The lowest band of a two-dimensional electron in a reversing magnetic field

H = −∂²/∂x² + (−i∂/∂y − A(x))² + V(x) acts in the continuum plane. The field B = A′ is −2 for x < 0, 1 for 0 < x < 0.5 and 1 for x > 0.5, and A(0) = 0. V is −0.5 for 0 < x < 0.5, and otherwise 0. Enclose E, the bottom of the spectrum.

Bounds are rounded outwards (lower ones down, upper ones up), and the least values of G and the parabolas' minima are rounded down. Gaps come from the printed numbers.

Here A = −2x, x and x in turn. For ψ = e^(iky)f(x), the potential for f is (A − k)² + V, with lowest level E(k). The commutator of the two velocities gives H ≥ −B + V ≥ −1.5. Dropping the field altogether gives −0.016.

From above, take f = 6 + x − x² on −2 < x < 3, and 0 elsewhere.
x | ∫f² | ∫f′² | ∫Af² | ∫A²f²
−2 to 0 | 496/15 | 62/3 | 584/15 | 7232/105
0 to 0.5 | 1141/60 | 1/6 | 9251/1920 | 21701/13440
0.5 to 3 | 625/12 | 125/6 | 25625/384 | 269375/2688
The best k is ⟨A⟩ ≈ 1.06064, with energy 0.4000 + 1.6388 − 1.1250 − 0.0913 (the last from V), so E ≤ 0.823.

At k = 0.9, for any continuous F, expanding ∫(f′ + Ff)² ≥ 0 bounds E(k) by the least of G = F′ − F² + (A − 0.9)² + V.
x | F | G | least
below −1 | 0.1 + 1.6x | 2.4 + 3.28x + 1.44x² | 0.532
−1 to −0.75 | 0.06 + 1.56x | 2.3664 + 3.4128x + 1.5664x² | 0.520
−0.75 to −0.5 | −0.06 + 1.4x | 2.2064 + 3.768x + 2.04x² | 0.527
−0.5 to −0.25 | −0.22 + 1.08x | 1.8416 + 4.0752x + 2.8336x² | 0.512
−0.25 to 0 | −0.34 + 0.6x | 1.2944 + 4.008x + 3.64x² | 0.519
0 to 0.25 | −0.34 + 0.64x | 0.8344 − 1.3648x + 0.5904x² | 0.530
0.25 to 0.5 | −0.4 + 0.88x | 1.03 − 1.096x + 0.2256x² | 0.538
0.5 to 0.75 | −0.22 + 0.52x | 1.2816 − 1.5712x + 0.7296x² | 0.513
0.75 to 1 | −0.31 + 0.64x | 1.3539 − 1.4032x + 0.5904x² | 0.541
1 to 1.25 | −0.31 + 0.64x | 1.3539 − 1.4032x + 0.5904x² | 0.520
1.25 to 1.5 | −0.31 + 0.64x | 1.3539 − 1.4032x + 0.5904x² | 0.522
1.5 to 1.75 | −0.25 + 0.6x | 1.3475 − 1.5x + 0.64x² | 0.537
1.75 to 2 | 0.03 + 0.44x | 1.2491 − 1.8264x + 0.8064x² | 0.522
above 2 | −1.09 + x | 0.6219 + 0.38x | 1.381
So E(0.9) ≥ 0.512, against an uncertified estimate of 0.673.

Outside −4 ≤ k ≤ 4.5, |A − k| ≥ 4 for 0 ≤ x ≤ 0.5. Any zero of A − k then has 2.5 magnetic lengths of uniform field on each side. Cut out with Neumann ends, that oscillator starts above 0.98|B|, and the potential is higher everywhere else, so E(k) ≥ 0.98. In between, E(k) − k² is a minimum of functions linear in k, so it's concave and lies above its chords. Fine step potentials bound E(k) at each node:
k | E(k) ≥ | parabola below E back to the last node (rounded) | its minimum
−4 | 21.022 | – | –
0 | 1.195 | k² − 0.9568k + 1.1950 | 1.195 at 0
0.8 | 0.675 | k² − 1.4500k + 1.1950 | 0.669 at 0.73
0.88 | 0.672 | k² − 1.7175k + 1.4090 | 0.671 at 0.859
1 | 0.682 | k² − 1.7967k + 1.4787 | 0.671 at 0.90
1.2 | 0.728 | k² − 1.9700k + 1.6520 | 0.682 at 1
1.8 | 0.931 | k² − 2.6617k + 2.4820 | 0.710 at 1.33
2.7 | 0.999 | k² − 4.4244k + 5.6550 | 0.761 at 2.21
3.6 | 0.999 | k² − 6.3000k + 10.7190 | 0.796 at 3.15
4.5 | 0.999 | k² − 8.1000k + 17.1990 | 0.796 at 4.05
The weakest stretch, 0 to 0.8, gives E ≥ 0.669.

Finite elements at k = 0.866 give E ≤ 0.67272. Adding nodes where the bound is weakest, with each E(k) bounded to five places:
nodes | weakest k | lower | gap/max abs(B) | seconds
2 | 1.43 | −8.5 | 4.6 | 0.9
4 | 1.76 | 0.10 | 0.29 | 1
7 | 1.24 | 0.622 | 0.025 | 3
11 | 0.86 | 0.67213 | 3.0e-4 | 4
13 | 0.85 | 0.67257 | 7.5e-5 | 4
With 13 nodes, the parabolas stay above the unrounded upper bound outside [0.8, 0.88], so any minimizing k lies there.

At k = 0.866, ⟨x⟩ ≈ 0.52, ⟨(A − k)²⟩ ≈ 0.363 and E″ ≈ 1.2, and the regions hold 0.2611, 0.2345 and 0.5044 of the state (uncertified). The band dips at least 0.327 below the bulk Landau level 1.